The mean repulsion in the lowest [3,1]P° level of four electrons on a many-valley donor of charge 6, from bounds on energies

In an isotropic effective-mass model, four electrons with spin and valley labels are bound to a fixed charge Z = 6. In the continuum and in effective hartree, H = Σᵢ(pᵢ²/2 − 6/rᵢ) + Σᵢ<ⱼ 1/rᵢⱼ. The sector [3,1]P° has an orbital function of Young symmetry [3,1] (three electrons can share an orbital, but not four), L = 1 and odd parity, with multiplets at E₁ ≤ E₂ ≤ …. Enclose the mean of A = Σᵢ<ⱼ 1/rᵢⱼ in the exact state at E₁.

Bounds are rounded outwards (lower ones down, upper ones up), with the last percentage rounded down. Widths and that percentage come from the printed numbers.

Let E(s) be the lowest [3,1]P° level of H + sA. Using the exact state as a trial function for it gives E(s) ≤ E₁ + s⟨A⟩. So an upper bound on E₁ and a lower bound on E(s) confine ⟨A⟩, from below if s > 0 and from above if s < 0. With 320 Gaussians exp(−Σ aᵢⱼ rᵢ·rⱼ) times one component of a vector u, with u linear in the rᵢ, projected on [3,1]P°, E₁ ≤ −44.72106. That state has ⟨A⟩ = 11.978, which isn't a bound. A separate calculation gives E₁ ≥ −44.722 and E₂ ≥ −44.080.

The free step is s = −1, where the sector begins with 1s³2p at −58.5. It gives ⟨A⟩ ≤ 13.779. For comparison, unscreened orbitals (1s³2p) have, in Slater integrals, 3F⁰(1s,1s) + 3F⁰(1s,2p) − G¹(1s,2p)/3 = (15/8 + 59/81 − 112/6561)Z ≈ 2.5863Z = 15.518.

Smaller steps need Temple's inequality, and so a lower bound ρ on the second level of H + sA. For s > 0, A ≥ 0 lets ρ stay at −44.080. For s < 0, H + sA = (1 − |s|)H + |s|(H − A), so ρ = −44.080(1 − |s|) − 58.5|s| will do. We reoptimize the Gaussians for each s, and use the form of the inequality that weights the residual by inverse kinetic energy, in ball arithmetic. The sixth column is the width of E(s)'s enclosure divided by the size of s.
s | ρ | E(s) ≤ | E(s) ≥ | ⟨A⟩ | width per step | seconds
−0.02 | −44.369 | −44.96137 | −44.96311 | ≤ 12.103 | 0.087 | 190
−0.005 | −44.153 | −44.78100 | −44.78266 | ≤ 12.320 | 0.33 | 180
−0.002 | −44.109 | −44.74502 | −44.74668 | ≤ 12.810 | 0.83 | 190
0.002 | −44.080 | −44.69711 | −44.69882 | ≥ 11.120 | 0.86 | 190
0.005 | −44.080 | −44.66122 | −44.66304 | ≥ 11.604 | 0.36 | 180
0.02 | −44.080 | −44.48225 | −44.48496 | ≥ 11.805 | 0.14 | 180

The best steps are 0.02 and −0.02, so 11.805 ≤ ⟨A⟩ ≤ 12.103, a width of 2.5% of 11.978. At s = 0 the same inequality gives E₁ ≥ −44.72274, a width of only 0.0017. The upper bounds at s = 0 and ±0.02 bend as −1.9s², so a step costs about 1.9|s| + 0.0017/|s|. That is least at |s| = 0.030, where the two sides add up to 0.23, against the actual 0.30.

With −44.722 ≤ E₁ ≤ −44.72106, the virial theorem 2E₁ = ⟨A⟩ − 6⟨Σ1/rᵢ⟩ puts ⟨Σ1/rᵢ⟩ in [16.874, 16.925], against 19.50 without repulsion. By Jensen's inequality the mean distance between two electrons is at least 6/12.103 ≥ 0.495, and the trial state's is 1.02. The unscreened 15.518 is at least 28% too high.